Borromean windows of AABC and its parts, in Yukawa wells

Particles move in the three-dimensional continuum at zero total momentum, with H = Σkᵢpᵢ² + gΣxᵢⱼ v(rᵢⱼ), p = −i∇ and v(r) = −exp(−r)/r. Here k = ħ²/2m is 1/5 for A, 1/10 for B and 1 for C, and x is 1.3 for AA, 1 for AB, 4 for AC and 3.7 for BC. Like particles are bosons. For AAB, AAC, ABC and AABC, numbered as written, bound the critical g above which H has negative spectrum. Which can be bound while none of their parts is?

Bounds are rounded outwards (lower ones down, upper ones up), which can only narrow a proved window. The table's ratios come from the printed bounds, and are also rounded outwards.

Counting nodes at zero energy shows that p² + gv first binds at g₀ ∈ [1.6798, 1.6799]. So a pair binds at g₀(kᵢ + kⱼ)/x, which is in [0.516, 0.517] for AA, [0.503, 0.504] for AB, [0.503, 0.504] for AC and [0.499, 0.500] for BC.
If the kinetic energy T is at least Σaᵢⱼpᵢⱼ², with each pᵢⱼ conjugate to rᵢⱼ, then H ≥ 0 for g ≤ g₀ min(a/x). The naive shares (kᵢ + kⱼ)/(number of bodies − 1) drop each pair's overall motion, and Hall and Post's (kᵢ + kⱼ)(mᵢ + mⱼ)/Σm do not. Better still, take a simplex with squared edges Dᵢⱼ, put (Dⱼₗ − Dᵢₗ)/2Dᵢⱼ of each spectator's pₗ into pᵢⱼ, match T whenever pᵢ = −pⱼ and the rest vanish, and tune D until a is nearly proportional to x. Shares and their equations are exact rationals, used unrounded, and decimals of a/x are rounded down. In the other direction, a trial state has negative energy above g = ⟨T⟩/⟨−Σxv⟩.

AAB. For AA and AB, the naive a/x = (2/13, 3/20) gives 0.251, and Hall and Post's (2/13, 9/40) gives 0.258. Edges D₁₂ = 20 and D₁₃ = 17 give p₁₂ = (p₁ − p₂)/2 and p₁₃ = (p₁ − p₃)/2 − (3/34)p₂. Matching needs
a₁₂ + (200/289) a₁₃ = 2/5
(1/4) a₁₂ + (338/289) a₁₃ = 3/10
so T = (47/180) p₁₂² + (289/1440) (p₁₃² + p₂₃²). Now a/x ≥ (0.2008, 0.2006), and nothing binds up to 0.336. A Gaussian with ⟨r²⟩ ≈ (4.46, 3.83) has ⟨T⟩ ≤ 0.3674 and ⟨Σxv⟩ ≤ −0.6748, so its energy is negative from g = 0.545.

AAC. For AA and AC, the naive a/x = (2/13, 3/20) gives 0.251, and Hall and Post's (0.2797, 0.1636) gives 0.274. Edges D₁₂ = 18 and D₁₃ = 29 give p₁₂ = (p₁ − p₂)/2 and p₁₃ = (p₁ − p₃)/2 + (11/58)p₂. Matching needs
a₁₂ + 0.1926 a₁₃ ≈ 0.4
(1/4) a₁₂ + 1.4756 a₁₃ ≈ 1.2
so T ≈ 0.2516 p₁₂² + 0.7706 (p₁₃² + p₂₃²). Now a/x ≥ (0.1935, 0.1926), and nothing binds up to 0.323. A Gaussian with ⟨r²⟩ ≈ (2.86, 4.40) has ⟨T⟩ ≤ 0.9860 and ⟨Σxv⟩ ≤ −1.881, so its energy is negative from g = 0.525.

ABC. For AB, AC and BC, the naive a/x = (3/20, 3/20, 0.1486) gives 0.249, and Hall and Post's (9/32, 0.1125, 0.2043) gives only 0.188. Edges D₁₂ = 33, D₁₃ = 62 and D₂₃ = 58 give p₁₂ = (p₁ − p₂)/2 − (2/33)p₃, p₁₃ = (p₁ − p₃)/2 + (25/124)p₂ and p₂₃ = (p₂ − p₃)/2 + (1/4)p₁. Matching needs
a₁₂ + 0.0890 a₁₃ + (1/16) a₂₃ ≈ 0.3
0.3143 a₁₂ + a₁₃ + (9/16) a₂₃ ≈ 1.2
0.1931 a₁₂ + 0.4923 a₁₃ + a₂₃ ≈ 1.1
so T ≈ 0.1898 p₁₂² + 0.7498 p₁₃² + 0.6942 p₂₃². Now a/x ≥ (0.1898, 0.1874, 0.1876), and nothing binds up to 0.314. A Gaussian with ⟨r²⟩ ≈ (2.60, 4.59, 4.30) has ⟨T⟩ ≤ 0.8954 and ⟨Σxv⟩ ≤ −1.750, so its energy is negative from g = 0.512.

AABC. For AA, AB, AC and BC, the naive a/x = (4/39, 1/10, 1/10, 0.09909) gives 0.166, and Hall and Post's (0.1465, 3/14, 3/35, 0.1557) gives only 0.143. Edges D₁₂ = 65, D₁₃ = 55, D₁₄ = 100 and D₃₄ = 92 give p₁₂ = (p₁ − p₂)/2, p₁₃ = (p₁ − p₃)/2 − (1/11)p₂ − (4/55)p₄, p₁₄ = (p₁ − p₄)/2 + (7/40)p₂ + (37/200)p₃ and p₃₄ = (p₃ − p₄)/2 + (45/184)(p₁ + p₂). Matching needs
a₁₂ + 0.6983 a₁₃ + 0.2113 a₁₄ ≈ 0.4
(1/4) a₁₂ + 1.1674 a₁₃ + 0.0993 a₁₄ + 0.0652 a₃₄ ≈ 0.3
(1/4) a₁₂ + 0.3283 a₁₃ + 1.4556 a₁₄ + 0.5544 a₃₄ ≈ 1.2
0.3651 a₁₃ + 0.9385 a₁₄ + a₃₄ ≈ 1.1
so T ≈ 0.1826 p₁₂² + 0.1409 (p₁₃² + p₂₃²) + 0.5632 (p₁₄² + p₂₄²) + 0.5200 p₃₄². Now a/x ≥ (0.1404, 0.1408, 0.1407, 0.1405), and nothing binds up to 0.235. A Gaussian with ⟨r²⟩ ≈ (3.24, 2.77, 4.78, 4.40) has ⟨T⟩ ≤ 1.152 and ⟨Σxv⟩ ≤ −3.006, so its energy is negative from g = 0.384.

Sums of correlated Gaussians (their number and time in brackets) give upper bounds. The last column is the critical g relative to the g at which one of the cluster's pairs first binds, so it is at most 1.
cluster | critical g ≥ | ≤, small basis | ≤, large basis | ratio
AAB | 0.336 | 0.417 (8, 0.2 s) | 0.410 (32, 1.1 s) | [0.666, 0.816]
AAC | 0.323 | 0.401 (8, 0.1 s) | 0.396 (32, 1.3 s) | [0.640, 0.788]
ABC | 0.314 | 0.396 (8, 0.08 s) | 0.386 (32, 0.5 s) | [0.628, 0.774]
AABC | 0.235 | 0.315 (10, 0.2 s) | 0.310 (48, 4.2 s) | [0.470, 0.622]
AAB is bound with no bound part for 0.410 < g ≤ 0.503. AAC is bound with no bound part for 0.396 < g ≤ 0.503. ABC is bound with no bound part for 0.386 < g ≤ 0.499. AABC is bound with no bound part for 0.310 < g ≤ 0.314.